A sum of squares for a compass model on a graph of five sites and five bonds

Each site has a spin ½ with Pauli matrices X, Y, Z, and a string is a product of these. Enclose the lowest eigenvalue E₀ of
  (a) H = 3X₁X₂ + 3Z₁Z₃ + 3Y₂Y₃ + 3X₃X₄ − Z₄Z₅
  (b) H = −3X₁X₂ − X₁X₃ − Y₂Y₃ − Z₃Z₄ − 2X₄X₅

Bounds are rounded outwards (lower ones down, upper ones up). Unless stated otherwise, percentages come from the rounded numbers as printed.

(a) Giving each term its own lowest eigenvalue, E₀ ≥ −13. The aim is to write the energy as a constant plus squares A†A, whose means cannot be negative. In A†A, two strings with real coefficients leave a cross term only if they commute, and a relative factor i reverses that. Take
  A₁ = 9 + 4Z₁Z₃ + 4Y₂Y₃ + 8X₃X₄ + 3iX₃Y₄Z₅
    A₁†A₁ = 186 + 72Z₁Z₃ + 72Y₂Y₃ + 144X₃X₄ − 24Z₁Y₃Y₄Z₅ + 24Y₂Z₃Y₄Z₅ − 48Z₄Z₅
  A₂ = 3 + 4Z₁Z₃ + 4Y₂Y₃ + 3iY₁X₂Z₃ − 3iX₁Z₂Y₃ − iX₃Y₄Z₅
    A₂†A₂ = 60 + 24Z₁Z₃ + 24Y₂Y₃ + 48X₁X₂ + 8Z₁Y₃Y₄Z₅ − 8Y₂Z₃Y₄Z₅
Let W = A₁†A₁ + 3A₂†A₂, and compare it with the energy term by term:
operator | coefficient in W | in 48H
X₁X₂ | 3·48 = 144 | 144
Z₁Z₃ | 72 + 3·24 = 144 | 144
Y₂Y₃ | 72 + 3·24 = 144 | 144
X₃X₄ | 144 | 144
Z₄Z₅ | −48 | −48
Z₁Y₃Y₄Z₅ | −24 + 3·8 = 0 | 0
Y₂Z₃Y₄Z₅ | 24 + 3·(−8) = 0 | 0
1 | 186 + 3·60 = 366 | 0
So 48H = W − 366. As ⟨W⟩ ≥ 0, E₀ ≥ −61/8 = −7.625.

For an upper bound, take these blocks side by side (unnormalized, with Z = 1 on ↑):
  3|↑↑↑⟩ − 5|↑↑↓⟩ + |↑↓↑⟩ + |↑↓↓⟩ + |↓↑↑⟩ + |↓↑↓⟩ − 5|↓↓↑⟩ + 3|↓↓↓⟩ on sites 1, 2 and 3, with ⟨X₃⟩ = ⟨X₁X₂⟩ = −7/9, ⟨Z₁Z₃⟩ = ⟨Y₂Y₃⟩ = −4/9
  3|↑↑⟩ + 2|↓↑⟩ on sites 4 and 5, with ⟨X₄⟩ = 12/13, ⟨Z₄Z₅⟩ = 5/13
A term's mean is the product of its parts' means in the blocks. This gives ⟨H⟩ = 3·(−7/9) + 3·(−4/9) + 3·(−4/9) + 3·(−7/9)·(12/13) − 5/13 = −98/13 ≤ −7.5384.

Hence −7.625 ≤ E₀ ≤ −7.5384, a gap of 1.1% of the trial energy's depth below the spectrum's mean (at 0). Numerically (uncertified) E₀ ≈ −7.6016, so the upper bound has 73% of the slack. Of the unrounded lower bound's slack in the ground state, in shares rounded to add up, the squares in turn hold 36%, 64%.

(b) Term by term, E₀ ≥ −8. Take
  A₁ = 3X₁X₃ − iX₁Y₂Z₃ − 3X₂X₃
    A₁†A₁ = 19 − 6Y₂Y₃ − 18X₁X₂
  A₂ = 3 − X₁X₃ − Z₃Z₄ − 2X₄X₅
    A₂² = 15 − 6X₁X₃ − 6Z₃Z₄ − 12X₄X₅ + 4X₁X₃X₄X₅
Let W = A₁†A₁ + A₂²:
operator | in W | in 6H
X₁X₂ | −18 | −18
X₁X₃ | −6 | −6
Y₂Y₃ | −6 | −6
Z₃Z₄ | −6 | −6
X₄X₅ | −12 | −12
X₁X₃X₄X₅ | 4 | 0
1 | 19 + 15 = 34 | 0
So 6H = W − 34 − 4X₁X₃X₄X₅. As ⟨W⟩ ≥ 0 and no string's mean exceeds 1 in size, E₀ ≥ (−34 − 4)/6 = −19/3 ≥ −6.3334.

For an upper bound, start from the uniform mixture with X₁X₂ = X₁X₃ = X₄X₅ = 1. With c = cos θ and s = sin θ, U = exp(iθG/2) has U†PU = cP + i·sPG if P anticommutes with G. Apply U in turn for
  G = X₁Y₃Z₄, c₁ = 24/25, s₁ = 7/25
  G = X₁Z₂Y₃, c₂ = 40/41, s₂ = −9/41
Only products of the fixed strings have nonzero means in the starting state, so ⟨X₁X₂⟩ = c₂ = 40/41, ⟨X₁X₃⟩ = c₁c₂ = 192/205, ⟨Y₂Y₃⟩ = −s₂ = 9/41, ⟨Z₃Z₄⟩ = s₁c₂ = 56/205, ⟨X₄X₅⟩ = c₁ = 24/25. This gives ⟨H⟩ = −3·(40/41) − 192/205 − 9/41 − 56/205 − 2·(24/25) = −6433/1025 ≤ −6.2760.

Hence −6.3334 ≤ E₀ ≤ −6.2760, a gap of 0.91% of the trial energy's depth below the spectrum's mean (at 0). Numerically E₀ ≈ −6.2802, so the lower bound has 93% of the slack. The squares hold 33%, 32%, and the leftover terms 35%.